A quantum dot of twelve unit cubes in two layers

Layer 1:
· · · ·
A B C ·
D E F ·

Layer 2:
· · G ·
H I J K
· L · ·

Layers are stacked along z, with x to the right and y up the page. Bound the lowest eigenvalue λ of the continuum −∇² in the union of A to L, with ψ = 0 on its surface. How much does λ rise when one cube is removed?

Bounds, including those on each rise, are rounded outwards (lower ones down, upper ones up). Gaps and rises come from the printed bounds.

Enlarging the dot lowers λ, so the enclosing 4×3×2 box gives λ ≥ π²(1/16 + 1/9 + 1/4) ≥ 4.180. The ball of the same volume 12, with a radius just under 1.4203, lies lower too (Faber–Krahn), so λ ≥ π²/1.4203² ≥ 4.892. Along a wall-to-wall chord of length ℓ, the kinetic energy is at least π²/ℓ² per unit probability. Summed over the axis-parallel chords through a point, 1/ℓ² is 1/16 + 1/4 + 1/4 = 9/16 in I and J; 1/9 + 1/4 + 1/4 = 11/18 in A, B, C and E; 1/16 + 1/4 + 1 = 21/16 in H; 1/9 + 1/4 + 1 = 49/36 in D and F; 1/4 + 1/4 + 1 = 3/2 in L; 1/16 + 1 + 1 = 33/16 in K; and no less in G. So λ ≥ 9π²/16 ≥ 5.551.

A plane section, which costs at least its own lowest level (certified separately), can replace two of the chords. Each cube then pays for its section and for the chord normal to it.

normal | sections and their lower bounds | a cheapest cube | λ ≥
x | BEIL 4.93; CFGJ 8.58; ADH 9.58; K 19.73 | I: 4.93 + π²/16 | 5.54
y | ABCHIJK 3.49; DEFL 8.10; G 19.73 | A: 3.49 + π²/4 | 5.95
z | ABCDEF 3.56; GHIJKL 7.26 | A: 3.56 + π²/4 | 6.02

The inscribed 3×2×1 box ABCDEF gives λ ≤ 49π²/36 ≤ 13.44. A better trial state mixes the normalized ground states of four boxes, each extended by zero: u₁ on ABCDEF (3×2×1, level 13.44), u₂ on ABCHIJ (3×1×2, level 13.44), u₃ on BEIL (1×2×2, level 14.81) and u₄ on HIJK (4×1×1, level 20.36). Where they overlap, (∫uᵢuⱼ, ∫∇uᵢ·∇uⱼ) is (0.360, 2.18) for u₁u₂; (0.429, 2.60) for u₁u₃ and u₂u₃; (0.535, 6.92) for u₂u₄; (0.209, 1.15) for u₃u₄. These are rounded to the safe side, and ψ = 10u₁ + 10u₂ + 8u₃ − u₄ has ∫ψ² ≥ 460.236 and ∫|∇ψ|² ≤ 4767.4, so λ ≤ 10.36.

Hersch's method gives each shared face its own number p, and adds p∫ψ² over that face to the energy on one side and −p∫ψ² on the other, which changes nothing in total. Each cube then separates into intervals with these Robin coefficients at their ends (∞ at walls), and λ is at least the lowest cube's level. The table gives each interval's two coefficients and its ground state, with rounded constants and coordinates measured within the cube, and adds up the exact levels, each rounded down.

cube | x ends: ground state | y | z | level ≥
A | (∞, −1): x | (0.9, ∞): sin(1.99(1−y)) | (∞, 1): sin(2.03z) | 3.97 + 4.11 = 8.08
B | (1, 0.7): cos(1.21x − 0.69) | (0.5, ∞): sin(1.84(1−y)) | (∞, 0.4): sin(1.79z) | 1.47 + 3.37 + 3.20 = 8.04
C | (−0.7, ∞): sin(0.921(1−x)) | (1.2, ∞): sin(2.09(1−y)) | (∞, 0.2): sin(1.69z) | 0.84 + 4.37 + 2.85 = 8.06
D | (∞, −1.6): sinh(1.43x) | (∞, −0.9): sin(0.542y) | (∞, ∞): sin(πz) | −2.04 + 0.29 + 9.86 = 8.11
E | (1.6, 1.3): cos(1.52x − 0.81) | (∞, −0.5): sin(1.17y) | (∞, 1.2): sin(2.09z) | 2.30 + 1.35 + 4.37 = 8.02
F | (−1.3, ∞): sinh(0.978(1−x)) | (∞, −1.2): sinh(0.790y) | (∞, ∞): sin(πz) | −0.96 − 0.63 + 9.86 = 8.27
G | (∞, ∞): sin(πx) | (−3.4, ∞): sinh(3.39(1−y)) | (∞, ∞): sin(πz) | 9.86 − 11.51 + 9.86 = 8.21
H | (∞, −1.5): sinh(1.29x) | (∞, ∞): sin(πy) | (−1, ∞): (1−z) | −1.66 + 9.86 = 8.20
I | (1.5, 0.9): cos(1.39x − 0.82) | (1.3, ∞): sin(2.12(1−y)) | (−0.4, ∞): sin(1.26(1−z)) | 1.94 + 4.49 + 1.59 = 8.02
J | (−0.9, 3.4): sinh(0.555(1−x) + 0.16) | (∞, 3.4): sin(2.51y) | (−0.2, ∞): sin(1.43(1−z)) | −0.31 + 6.28 + 2.05 = 8.02
K | (−3.4, ∞): sinh(3.39(1−x)) | (∞, ∞): sin(πy) | (∞, ∞): sin(πz) | −11.51 + 9.86 + 9.86 = 8.21
L | (∞, ∞): sin(πx) | (∞, −1.3): sinh(0.978y) | (−1.2, ∞): sinh(0.790(1−z)) | 9.86 − 0.96 − 0.63 = 8.27

Hence λ ≥ 8.02, set by E, I and J, which beats the planes' 6.02. Subdividing tightens this. Each row below uses the optimal p on its grid for the lower bound, and Rayleigh–Ritz with piecewise triquadratic functions for the upper one. Graded parts grow as 1:3:5 from both ends.

parts per side | numbers p | functions | lower | upper | gap/upper | time
1 | 16 | 33 | 8.08 | 9.25 | 13% | 10 ms
2 equal | 208 | 483 | 8.30 | 9.04 | 8.2% | 40 ms
4 equal | 1984 | 4935 | 8.58 | 8.96 | 4.2% | 0.3 s
4 graded | 1984 | 4935 | 8.68 | 8.93 | 2.8% | 0.4 s
6 graded | 7056 | 17963 | 8.78 | 8.91 | 1.5% | 2.7 s

Removing a cube can only raise λ. The same method encloses the new level, here for seven of the cubes, favouring the well-occupied ones, beside the (uncertified) probability that each held before. Rises are measured from [8.78, 8.91].

removed | probability | lower | upper | rise
B | 32% | 14.56 | 15.09 | 63% to 72%
C | 7.5% | 9.91 | 10.19 | 11% to 17%
D | 2.6% | 9.35 | 9.62 | 4.9% to 9.6%
E | 18% | 11.59 | 11.90 | 30% to 36%
F | 2.7% | 9.41 | 9.66 | 5.6% to 11%
I | 19% | 11.94 | 12.20 | 34% to 39%
L | 5.7% | 10.41 | 10.65 | 16% to 22%